Pairing of 6 active electrons in shells of a spherical metal cluster: quasi-spin bounds

Above one frozen level, the model keeps three levels (1p, 1d, 2s) at ε = 0, 1.3, 1.9 (in model units), with room for Ω = 3, 5, 1 time-reversed pairs. All 6 electrons are paired (seniority 0). With p_j pairs in level j, and S₊ = Σ S_j₊ creating a pair in any state,
H = 2.6 p₂ + 3.8 p₃ − G S₊S₋, G = 0.3.
Bound the lowest energy E in this sector.

Bounds are rounded outwards (lower ones down, upper ones up), and the terms that go into them to the safe side. Gaps come from the printed numbers, unless stated otherwise.

The levels are quasi-spins 3/2, 5/2, 1/2, with S_j₊S_j₋ = p_j(Ω_j − p_j + 1). The Fermi sea p = (3, 0, 0) gives E ≤ 0 − 0.3·(3·1) = −0.9. The total quasi-spin is ≤ 9/2, so its Casimir gives S₊S₋ ≤ 3·7 = 21 and E ≥ 0 − 0.3·21 = −6.3. The state φ that attains 21 fills each level to 1/3, and has energy (1/3)·16.8 − 6.3 ≤ −0.700.

Pair vibrations (RPA). Close the lowest level, with three pairs and energy 0. Let b = S_j₋/√Ω_j above and S_j₊/√Ω_j below. Then b†b is at most the number of excitations and [b, b†] ≤ 1, so Bogoliubov's sum of squares for true bosons, if stable, still bounds H from below. Give the bosons the coupling 0.15, and bound the other 0.15 of G by the Casimir. The modes solve
3/z + 5/(2.6 − z) + 1/(3.8 − z) = 1/0.15.
At z = 0.8762 the left side is at most 3.4239 + 2.9006 + 0.3421 < 1/0.15, so this chemical potential is stable, and the root below that is ≤ 0.8762. Its shift from the closed level gives the zero-point energy, so E ≥ 0 − (0.8762 − 0) − 0.15·21 ≥ −4.027.

Cauchy–Schwarz. With weights w = 0.45, 0.48, 0.07 of sum 1, S₊S₋ ≤ Σ S_j₊S_j₋/w_j, so H ≥ Σ f_j(p_j) with convex f_j:
f₁ = −(0.3/0.45) p(4 − p), increments −2.000, −0.667, 0.667
f₂ = 2.6 p − (0.3/0.48) p(6 − p), increments −0.525, 0.725, 1.975, 3.225, 4.475
f₃ = 3.8 p − (0.3/0.07) p(2 − p), increments −0.486
The 3 smallest increments end at −0.525 (next: −0.486) and give p = (2, 1, 0), so E ≥ −2.6667 − 0.525 + 0 ≥ −3.192.

Barta. No off-diagonal element of H is positive, so E is at least the least local energy Hψ/ψ of any ψ > 0. With the amplitude Π x_j^p_j on each placement of the 3 pairs, Hψ/ψ = Σ 2ε_j p_j − G[3 + (Σ p_j/x_j)(Σ (Ω_j − p_j) x_j)]. For x = 1, 0.373, 0.287, the five lowest of the 7 fillings p and the highest are
(3, 0, 0): 0 − 0.3·(3 + 3·2.152) ≥ −2.837
(0, 2, 1): 9 − 0.3·(3 + 8.8463·4.119) ≥ −2.832
(0, 3, 0): 7.8 − 0.3·(3 + 8.0429·4.033) ≥ −2.832
(2, 1, 0): 2.6 − 0.3·(3 + 4.681·2.779) ≥ −2.203
(1, 2, 0): 5.2 − 0.3·(3 + 6.362·3.406) ≥ −2.201
(2, 0, 1): 3.8 − 0.3·(3 + 5.4844·2.865) ≥ −1.814
So E ≥ −2.837.

Two-level pieces. Write H as a sum of two pieces, each with one step of the spectrum and a share of G, so that E is at least the sum of their minima. With q pairs above level k, a piece is tridiagonal in q, for two quasi-spins that Perron–Frobenius makes maximal.
k | piece | quasi-spins | q | lowest ≥
1 | 2.6 q − 0.297 S₊S₋ | 3/2, 3 | 0 to 3 | −2.4516
2 | 1.2 q − 0.003 S₊S₋ | 4, 1/2 | 0 to 1 | −0.0542
Piece 1 has diagonal (−0.891, −0.37, 1.339, 4.236) and off-diagonal −0.297·(√18, √40, 6). Shifted by 2.4516, its pivots are 1.56, 1.06, 0.475, 0.0034 > 0.
Piece 2 has diagonal (−0.054, 1.155) and off-diagonal −0.003·(√18). Shifted by 0.0542, its pivots are 0.000200, 0.40 > 0.
Summing both, E ≥ −2.506.

The projected BCS state (S₁₊ + 0.32 S₂₊ + 0.23 S₃₊)³|0⟩/3! has a squared norm of about 3.11, the t³ coefficient of (1 + t)³ (1 + 0.1024 t)⁵ (1 + 0.0529 t). It has ⟨p⟩ ≈ 2.18, 0.737, 0.0790 and, from unrounded values, Σ 2ε_j⟨p_j⟩ ≤ 2.21647 and ⟨S₊S₋⟩ ≥ 15.23882, so E ≤ 2.21647 − 0.3·15.23882 ≤ −2.3551. Barta's least and greatest local energies Hψ/ψ for a converged ψ > 0 (7 components, 10 ms) give −2.3704 ≤ E ≤ −2.3703, with ⟨p⟩ ≈ 2.20, 0.720, 0.0784. That upper bound is a gain of 1.4703 on the sea, of which this projected state misses 1.0%.

The column G = 0.3 gives the gap from each lower bound above to −2.3703, as a share of that gain. The other two use their own gains, and retuned, unrounded bounds.
method | G = 0.075 | G = 0.3 | G = 1.2 | time
Casimir | 2856% | 267% | 32% | <1 ms
bosons | 10% | 113% | 18% | 40 ms
Cauchy–Schwarz | 0.65% | 56% | 25% | 30 ms
Barta | 159% | 32% | 0.86% | 10 ms
two-level pieces | 7.2% | 9.2% | 0.77% | 10 ms